A four-state model of the dipole moment μ_y of indolizine, bounded by hand

Indolizine, C₈H₇N, has the SMILES c1ccn2cccc2c1, whose order numbers its heavy atoms. It is held planar, with these (y, z) in Å: C1 (−0.73, −2.09), C2 (0.70, −2.07), C3 (1.37, −0.88), N4 (0.67, 0.31), C5 (1.14, 1.60), C6 (0.04, 2.45), C7 (−1.13, 1.67), C8 (−0.75, 0.33), C9 (−1.43, −0.92). Hydrogens lie on the outer bisectors, with C–H = 1.09 Å. Take the Coulomb Hamiltonian Ĥ of 10 π electrons (52 more are frozen) in 8 orbitals: π₁² π₂² π₃² π₄² π₅² of Hartree–Fock (RHF) in 6-31G, and the lowest 3 of the 4 virtual π combinations closest to the STO-3G space. A is the dipole moment μ_y, Σqy over all charges q, about the centre of nuclear charge (in D).

Keep only the RHF determinant Φ and the normalized parts π₄ π₅ → π₆ π₇ of ĤΦ, π₅ → π₆ of AΦ and π₅² → π₇² of ĤΦ. In that order, rounding defines a finite model. With rows separated by semicolons, the energy above Φ's, in 0.01 Eh, is
H = [0, 7, 0, 5; 7, 70, −3, 4; 0, −3, 28, 0; 5, 4, 0, 60],
and A = 0.928 + 0.1B, with
B = [0, 0, 29, 0; 0, 0, 25, 0; 29, 25, 0, 0; 0, 0, 0, −30].
Enclose ⟨B⟩ in the lowest eigenvector ψ of H, whose eigenvalue is E₀. Bounds are rounded outwards.

The bounds on s² and 2sΔ, and the second proof's energy U, are rounded up before they are used. Widths and the percentage come from the printed numbers.

Without its first row and column, H has Gershgorin discs that start at 70 − 3 − 4 = 63, 28 − 3 = 25 and 60 − 4 = 56. By interlacing, its second eigenvalue is at least β = 25. The discs of B give −54 ≤ B ≤ 54. A trial vector with mean energy U and variance σ² is within an angle of ψ whose sine s obeys s² ≤ σ²/(σ² + (β − U)²). If B has mean b and variance Δ² in it, splitting ψ along and across it gives b − 2sΔ − s²(b + 54) ≤ ⟨B⟩ ≤ b + 2sΔ + s²(54 − b).

Φ itself has U = b = 0, σ² = 7² + 5² = 74 and Δ² = 29² = 841. So s² ≤ 74/(74 + 25²) ≈ 0.106, 2sΔ ≤ 18.9, and ⟨B⟩ lies in [−25, 25].

First-order perturbation theory gives (1, −7/70, 0/28, −5/60), and 20 times that rounds to v = (20, −2, 0, −2). Then v·v = 408, Hv = (−24, −8, 6, −28) and Bv = (0, 0, 530, 60), so U = −408/408 ≈ −1.00000, σ² = 1460/408 − U² ≈ 2.5784, b = −120/408 ≈ −0.294 and Δ² = 284500/408 − b² ≈ 697.2. So s² ≤ 2.5784/(2.5784 + 26²) ≈ 0.00380, 2sΔ ≤ 3.26, and ⟨B⟩ lies in [−3.8, 3.2].

Correcting each entry but the first by its residual over H_ii − U gives (20, −2 + 10/71, −6/29, −2 + 30/61), and 5 times that rounds to v = (100, −9, −1, −8). Then v·v = 10146, Hv = (−103, 41, −1, −16) and Bv = (−29, −25, 2675, 240), so U = −10540/10146 ≈ −1.038833, σ² = 12547/10146 − U² ≈ 0.15747, b = −7270/10146 ≈ −0.717 and Δ² = 7214691/10146 − b² ≈ 710.6. So s² ≤ 0.15747/(0.15747 + 26.039²) ≈ 0.000233, 2sΔ ≤ 0.814, and ⟨B⟩ lies in [−1.6, 0.2].

A second proof needs no gap. If H + λB − L is positive, its mean in ψ gives λ⟨B⟩ ≥ L − E₀ ≥ L − U, with U = −1.0388 from the last v. Each L is just under the lowest eigenvalue of H + λB, found numerically, at the best of 12 round λ of each sign. For λ = 0.01 and L = −1.0507 that matrix is [1.0507, 7, 0.29, 5; 7, 71.0507, −2.75, 4; 0.29, −2.75, 29.0507, 0; 5, 4, 0, 60.7507]. Eliminating from the last row up, exactly but shown rounded, leaves [0.63918, 6.67079, 0.29; 6.67079, 70.78733, −2.75; 0.29, −2.75, 29.0507], then [0.63629, 6.69824; 6.69824, 70.52701], and finally 0.63629 − 6.69824²/70.52701 ≈ 0.0001. All pivots are positive, so ⟨B⟩ ≥ (−1.0507 + 1.0388)/0.01 = −1.19.

For λ = −0.01 and L = −1.037 that matrix is [1.037, 7, −0.29, 5; 7, 71.037, −3.25, 4; −0.29, −3.25, 29.037, 0; 5, 4, 0, 61.337]. Eliminating from the last row up, exactly but shown rounded, leaves [0.62942, 6.67393, −0.29; 6.67393, 70.77615, −3.25; −0.29, −3.25, 29.037], then [0.62652, 6.64147; 6.64147, 70.41239], and finally 0.62652 − 6.64147²/70.41239 ≈ 8×10⁻⁵. All pivots are positive, so ⟨B⟩ ≤ (−1.037 + 1.0388)/(−0.01) = −0.18.

The second proof's interval is 1.8 times narrower than the first proof's best. Together they put ⟨B⟩ in [−1.19, −0.18], and this model's ⟨A⟩ in [0.809, 0.91] D. Diagonalization (uncertified) gives E₀ = −1.0413, a second eigenvalue of 27.8 against β = 25, and ⟨B⟩ = −0.683, of whose size the width is 148%. With all ¹A′ states of these orbitals, ⟨A⟩ would be 0.89; the bounds cover neither the truncation nor the rounding.